Cutting a 15-site piece of the square lattice into fragments: lower bounds in the extended Hubbard model

The sites, with one orbital each, lie on a square grid:

 1   2       3   4
 5   6   7   8   9
    10  11  12
    13  14  15

The 20 nearest-neighbour bonds are 1–2, 3–4, 5–6–7–8–9, 10–11–12, 13–14–15, 1–5, 2–6, 3–8, 4–9, 6–10, 7–11, 8–12, 10–13, 11–14 and 12–15. The Hamiltonian is H = −t Σ hᵢⱼ + U Σ nᵢ↑nᵢ↓ + V Σ (nᵢ − 1)(nⱼ − 1), where hᵢⱼ = Σσ (c†ᵢσ cⱼσ + h.c.) hops along a bond. Here t = 1, U = 6 and V = 3 on the bonds, so energies are in units of t.

We bound E₀, the lowest energy of this finite lattice model with eight electrons, using interacting pieces of at most six sites.

Bounds are rounded outwards (lower ones down, upper ones up, after a tiny safety margin that can shift even round values). Gaps and percentages come from the printed numbers.

From above, the best determinant found, with Sᶻ = 1, gives −11.684 and a matrix-product state of bond dimension 200 gives E₀ ≤ −12.161, with a hopping energy of −9.92. For a lower bound, put xᵢ = nᵢ − 1 and qᵢ = xᵢ²/2. Since Σxᵢ = −7, the on-site terms equal 6Σqᵢ − 21, and any multiple μ(Σxᵢ + 7) can be subtracted. If H is cut into pieces, E₀ is at least the sum of their lowest eigenvalues, each taken over all electron numbers N and spins S (Anderson's bound).

Start with the bonds. Each term is shared equally among those of the 20 pieces that contain it. Here μ = −9.6, which leaves a constant of 46.2. Like pieces share a row.

piece | how many | N, S | energy ≥
−h₁₂ + 3(q₁ + q₂) + 4.8(x₁ + x₂) + 3x₁x₂ | 4 | 1, 1/2 | −4.301
−h₂₆ + 3q₂ + 1.5q₆ + 4.8x₂ + 2.4x₆ + 3x₂x₆ | 4 | 1, 1/2 | −3.772
−h₆₇ + 1.5q₆ + 2q₇ + 2.4x₆ + 3.2x₇ + 3x₆x₇ | 8 | 2, 0 | −2.970
−h₁₀,₁₃ + 2q₁₀ + 3q₁₃ + 3.2x₁₀ + 4.8x₁₃ + 3x₁₀x₁₃ | 4 | 1, 1/2 | −3.892

So E₀ ≥ 46.2 − 4×4.301 − 4×3.772 − 8×2.970 − 4×3.892 = −25.420. The pieces' ground states disagree: ⟨q₆⟩ is 0.091 in {2, 6} but 0.364 in {6, 10} (the symmetry-averaged trial state has 0.373). Moving a little of a term to the piece where it contributes the higher energy raises the sum.

The next table tunes the shares, then adds a free-electron piece that spans the whole graph (its minimum is −Σ|one-electron levels|), and then lets overlapping pieces trade terms Sᵢ·Sⱼ, xᵢxⱼ and longer hops that cancel in the sum. Each entry has its own tuned μ.

pieces | how many | sites in each | equal | tuned | free piece | trades | gap/hopping energy | seconds
bonds | 20 | 2 | −25.38 | −23.62 | −19.72 | −19.72 | 76% | 0.7
stars (a site and its neighbours) | 15 | 3–5 | −42.41 | −14.76 | −14.59 | −14.03 | 19% | 4.3
connected triples | 38 | 3 | −38.89 | −17.22 | −15.84 | −15.46 | 33% | 5.3
squares | 6 | 4 | −16.51 | −15.25 | −14.93 | −14.73 | 26% | 0.7
connected sets of four | 70 | 4 | −34.21 | −14.37 | −14.31 | −13.74 | 16% | 27
fused squares (joined in pairs where they share a bond) | 6 | 4–6 | −17.72 | −13.14 | −13.14 | −13.01 | 8.6% | 10

For the fused squares, the three steps remove 82%, 0% and 2% of the equal shares' gap.

Here is a whole certificate on the fused squares, with the shares from the column “tuned” rounded. Here μ = −7.9, which leaves a constant of 34.3. Copies are images under the symmetries of H. A piece's slack is its mean in the symmetry-averaged trial state less its bound.

piece | copies | N, S | energy ≥ | slack
−(h₁₂ + h₁₅ + h₂₆ + h₅₆) + 6(q₁ + q₂ + q₅) + 2.65q₆ + 7.9(x₁ + x₂ + x₅) + 4.03x₆ + 3(x₁x₂ + x₁x₅ + x₂x₆ + x₅x₆) | 2 | 2, 0 | −11.455 | 0.153
−0.84(h₆₇ + h₇₈) − 0.18(h₆,₁₀ + h₈,₁₂) − 0.68h₇,₁₁ − 0.16(h₁₀,₁₁ + h₁₁,₁₂) + 1.12(q₆ + q₈) + 5.08q₇ + 0.33(q₁₀ + q₁₂) + 0.44q₁₁ + 1.97(x₆ + x₈) + 6.82x₇ + 0.48(x₁₀ + x₁₂) + 2.09x₁₁ + 2.41(x₆x₇ + x₇x₈) + 0.32(x₆x₁₀ + x₈x₁₂) + 2.1x₇x₁₁ + 0.17(x₁₀x₁₁ + x₁₁x₁₂) | 1 | 4, 0 | −6.133 | 0.147
−0.16(h₆₇ + h₇,₁₁) − 0.82h₆,₁₀ − 0.59h₁₀,₁₁ − 0.77h₁₀,₁₃ − 0.14h₁₁,₁₄ − 0.22h₁₃,₁₄ + 2.23q₆ + 0.46q₇ + 5.18q₁₀ + 1.19q₁₁ + 2.62q₁₃ + 0.72q₁₄ + 1.9x₆ + 0.54x₇ + 6.41x₁₀ + 1.89x₁₁ + 4.05x₁₃ + 1.09x₁₄ + 0.59x₆x₇ + 2.68x₆x₁₀ + 0.45x₇x₁₁ + 1.77x₁₀x₁₁ + 2.4x₁₀x₁₃ + 0.52x₁₁x₁₄ + 0.71x₁₃x₁₄ | 2 | 4, 0 | −6.064 | 0.220
−0.25(h₁₀,₁₁ + h₁₁,₁₂) − 0.23(h₁₀,₁₃ + h₁₂,₁₅) − 0.72h₁₁,₁₄ − 0.78(h₁₃,₁₄ + h₁₄,₁₅) + 0.49(q₁₀ + q₁₂) + 3.18q₁₁ + 3.38(q₁₃ + q₁₅) + 4.56q₁₄ + 1.01(x₁₀ + x₁₂) + 2.03x₁₁ + 3.85(x₁₃ + x₁₅) + 5.72x₁₄ + 1.06(x₁₀x₁₁ + x₁₁x₁₂) + 0.6(x₁₀x₁₃ + x₁₂x₁₅) + 1.96x₁₁x₁₄ + 2.29(x₁₃x₁₄ + x₁₄x₁₅) | 1 | 5, 1/2 | −6.286 | 0.103

So E₀ ≥ 34.3 − 2×11.455 − 6.133 − 2×6.064 − 6.286 = −13.157. The slacks of all copies add up to 0.996, which is this certificate's gap, and 44% of that lies in the piece on {6, 7, 10, 11, 13, 14} and its image. The best entry in the table of all the cuts gives −13.01 ≤ E₀ ≤ −12.161.